Quantum Max Cut on a graph with 13 vertices and 17 edges

On 13 qubits, hᵢⱼ = (1 − SWAPᵢⱼ)/2 projects on a singlet. Bound the top eigenvalue λ of Σ hᵢⱼ over the 17 edges 1–2, 1–3, 2–3, 2–11, 3–4, 3–13, 4–5, 5–6, 6–7, 7–8, 8–9, 8–10, 8–12, 9–10, 10–11, 11–12, 11–13.

Bounds are rounded outwards (lower ones down, upper ones up). Percentages come from the printed bounds, and the share of λ that the matching achieves is rounded down.

Any state's score bounds λ from below. A maximum cut, {1,2,4,6,7,9,10,12,13} | {3,5,8,11}, misses 1–2, 6–7, 9–10, and scores 14/2 as a product state. Singlets on the matching 2–11, 3–13, 4–5, 6–7, 8–12, 9–10 leave 1/4 on the other edges, and score 6 + 11/4 = 8.75.

From above, a star of d edges has Σh ≤ (d+1)/2, so the positive parts of 2⟨h⟩ − 1 form a fractional matching. Its dual, yᵢ + yⱼ ≥ 1 with y = 1/2 on every vertex, gives λ ≤ (17 + 6.5)/2 = 11.75.

Squares of Hermitian operators are nonnegative, and expand by h² = h and {hᵢⱼ, hᵢₖ} = (hᵢⱼ + hᵢₖ − hⱼₖ)/2. Images are under (1 9)(2 10)(3 8)(4 7)(5 6)(12 13).
  (4 − 2h₃,₄ − 3h₃,₁₃)² = 16 − 9h₃,₄ − 12h₃,₁₃ − 3h₄,₁₃, weight 15, 2 images
  (4 − 2h₃,₄ − 3h₄,₅)² = 16 − 9h₃,₄ − 12h₄,₅ − 3h₃,₅, weight 5, 2 images
  (4 − 3h₄,₅ − 2h₅,₆)² = 16 − 12h₄,₅ − 9h₅,₆ − 3h₄,₆, weight 10, 2 images
  (5 − 2(h₂,₁₁ + h₁₀,₁₁ + h₁₁,₁₂ + h₁₁,₁₃))² = 25 − 10(h₂,₁₁ + h₁₀,₁₁ + h₁₁,₁₂ + h₁₁,₁₃) − 2(h₂,₁₀ + h₂,₁₂ + h₂,₁₃ + h₁₀,₁₂ + h₁₀,₁₃ + h₁₂,₁₃), weight 18
  (3 − 2(h₁,₂ + h₁,₃ + h₂,₃))² = 9 − 6(h₁,₂ + h₁,₃ + h₂,₃), weight 30, 2 images
The weighted sum is ≥ 0, with constant 2×15×16 + 2×5×16 + 2×10×16 + 18×25 + 2×30×9 = 1950. Dropping non-edges, each coefficient of −h should reach 180:
  1–2, 9–10: 30×6 = 180
  1–3, 8–9: 30×6 = 180
  2–3, 8–10: 30×6 = 180
  2–11, 10–11: 18×10 = 180
  3–4, 7–8: 15×9 + 5×9 = 180
  3–13, 8–12: 15×12 = 180
  4–5, 6–7: 5×12 + 10×12 = 180
  5–6: 2×10×9 = 180
  11–12, 11–13: 18×10 = 180
So λ ≤ 1950/180 < 10.8334.

Diagonalization certifies 9.9520 ≤ λ ≤ 9.9521. Measured from the lower end, the stars are 18% off and these squares 8.9%. At level k of a hierarchy, a semidefinite program finds the best sum of squares of degree-k polynomials in Paulis or swaps:
  Pauli level 1 (42 moments): λ ≤ 14.3167, 44% off
  swap level 1 (1137 moments, 0.6 s): λ ≤ 10.2712, 3.2% off
  Pauli level 2 (1137 moments, 1 s): λ ≤ 10.0998, 1.5% off

Uncertified ⟨h⟩ at swap level 1 (in brackets, the top eigenstate), for one edge of each symmetry class: 0.80 (0.71) on 1–2, 0.28 (0.22) on 1–3, 0.39 (0.47) on 2–3, 0.57 (0.60) on 2–11, 0.63 (0.49) on 3–4, 0.77 (0.83) on 3–13, 0.79 (0.87) on 4–5, 0.63 (0.51) on 5–6, 0.60 (0.52) on 11–12. The relaxation puts 24.181 on the 78 pairs within {1…13}, where a total spin ≥ 1/2 allows (13 − 1)(13 + 3)/8 = 24. That constraint alone gives 10.2665, closing 1% of the gap.

By the printed squares alone, the matching achieves 8.75/10.8334 ≥ 80.7% of λ.